The one-dimensional soft-Coulomb model of [H–Li–H–H]³⁺

Three electrons on a continuous line repel by w(r) = 1/√(r² + 1), in atomic units. Fixed nuclei of charges 1, 3, 1 and 1 at x = −3, −1, 1 and 3 attract each with v(x) = −1/√((x + 3)² + 1) − 3/√((x + 1)² + 1) − 1/√((x − 1)² + 1) − 1/√((x − 3)² + 1). E is the lowest doublet, and E′ the lowest quartet. Nuclear repulsion is not included.

Bounds, including those on v, orbital energies and Onsager's cost, are rounded outwards (lower ones down, upper ones up). Gaps and the percentage recovered come from the printed numbers.

Cutting the line at ±9 with Neumann conditions can only lower E, and v ≥ −0.720 outside. With one, two or three electrons out there, their repulsion dropped and the rest bounded as below, the energy is at least −6.347 − 0.720 = −7.067, −3.547 − 2 × 0.720 = −4.987 or −3 × 0.720 = −2.160. So a lower bound for |x| < 9 holds on the whole line, up to −7.067.

At the nuclei, v(−3) = −1 − 3/√5 − 1/√17 − 1/√37 = −2.749, v(−1) = −1/√5 − 3 − 1/√5 − 1/√17 = −4.137, v(1) = −1/√17 − 3/√5 − 1 − 1/√5 = −3.031 and v(3) = −1/√37 − 3/√17 − 1/√5 − 1 = −2.339. Inside the cuts, orbitals 1 to 4 have energies of at least −3.547, −2.754, −2.301, −1.900. Dropping w gives E ≥ −2 × 3.547 − 2.754 = −9.848.

Onsager: w is positive definite, so the three electrons with countercharges 0.5, 1.4, 0.7 and 0.3 at −3, −1, 1 and 3 have energy ≥ 0, self-terms included. In place of their repulsion, v becomes −0.5/√((x + 3)² + 1) − 1.6/√((x + 1)² + 1) − 0.3/√((x − 1)² + 1) − 0.7/√((x − 3)² + 1), at a cost of ½(3 + 0.5² + 1.4² + 0.7² + 0.3²)w(0) + 1.89w(2) + 0.77w(4) + 0.15w(6) ≤ 3.952. The new levels inside the cuts give E ≥ −2 × 1.724 − 1.236 − 3.952 = −8.636, recovering 70% of w's effect (about 1.72).

A preliminary trial state gives E ≤ −8.12. Bazley's inequality w ≥ P[P(w + c)⁻¹P]⁻¹P − c holds for any projection P and shift c > 0. If P keeps the orbital products with energy under the cutoff −8.12 + 3c, all others stay at or above −8.12, and a finite matrix gives the bound. Projected singly, the pairs in the orbitals (1,1,2), even or odd under exchange, would trade means for harmonic means:
pair | number | ⟨w⟩ | 1/⟨1/(w + 0.2)⟩ − 0.2
(1,1) even | 1 | 0.771 | 0.726
(1,2) odd | 1.5 | 0.588 − 0.093 ≈ 0.495 | 0.458
(1,2) even | 0.5 | 0.588 + 0.093 ≈ 0.681 | 0.616
First order is about −9.848 + 0.771 + 1.5 × 0.495 + 0.5 × 0.681 ≈ −7.994. The cutoff −7.52 keeps 20 doublets and gives −8.142. The best trial state's main configurations in the first eight orbitals have these uncertified weights.
orbitals | energy | in that matrix's lowest state | in the best trial state
(1,1,2) | −2 × 3.547 − 2.754 = −9.848 | 0.8111 | 0.8022
(1,1,3) | −2 × 3.547 − 2.301 = −9.395 | 0.0844 | 0.0868
(1,1,4) | −2 × 3.547 − 1.900 = −8.994 | 0.0679 | 0.0703
(1,2,3) | −3.547 − 2.754 − 2.301 = −8.602 | 0.0332 | 0.0351
(1,2,4) | −3.547 − 2.754 − 1.900 = −8.201 | 0.0008 | 0.0011
(1,2,2) | −3.547 − 2 × 2.754 = −9.055 | 0.0010 | 0.0009
(2,2,3) | −2 × 2.754 − 2.301 = −7.809 | 0.0004 | 0.0006
all others | – | 0.0012 | 0.0030

Rayleigh–Ritz with walls at ±9 gives upper bounds, and gaps are relative to w's effect, 1.72.
c | cutoff | Neumann states | lower | upper | gap | time
0.2 | −7.52 | 20 | −8.142 | −8.122 | 1.2% | 50 ms
0.5 | −6.62 | 50 | −8.1314 | −8.1251 | 0.37% | 60 ms
1 | −5.12 | 165 | −8.1281 | −8.1266 | 0.087% | 90 ms
2 | −2.12 | 763 | −8.12714 | −8.12692 | 0.013% | 0.65 s
At the fixed cutoff −5.12, c = 0.05 gives −8.1308, c = 0.5 gives −8.1289, c = 1 gives −8.1281 and c = 1.1 gives only the omitted states' −5.12 − 3 × 1.1 = −8.42. Altogether −8.12714 ≤ E ≤ −8.12692.

The same method encloses the other state.
state | bound without w (inside the cuts) | main orbitals and weight | lower | upper | minus E
lowest quartet | −8.602 | (1,2,3), 90% | −7.386172 | −7.386131 | [0.740748, 0.741009]

Moving the four nuclei gives:
spacings | nuclear repulsion | that plus E | E′ − E
1, 1, 1 | 7w(1) + 4w(2) + w(3) = 7.0548 | [−2.74373, −2.74336] | [1.30684, 1.30761]
1.5, 1.5, 1.5 | 7w(1.5) + 4w(3) + w(4.5) = 5.3647 | [−3.51604, −3.51577] | [0.94781, 0.94837]
2, 2, 2 | 7w(2) + 4w(4) + w(6) = 4.265037 | [−3.86211, −3.86188] | [0.740748, 0.741009]
2.5, 2.5, 2.5 | 7w(2.5) + 4w(5) + w(7.5) = 3.5164 | [−4.02020, −4.01971] | [0.63355, 0.63418]
3.5, 3.5, 3.5 | 7w(3.5) + 4w(7) + w(10.5) = 2.5835 | [−4.1493, −4.1478] | [0.57375, 0.57556]
The total falls at each step outwards.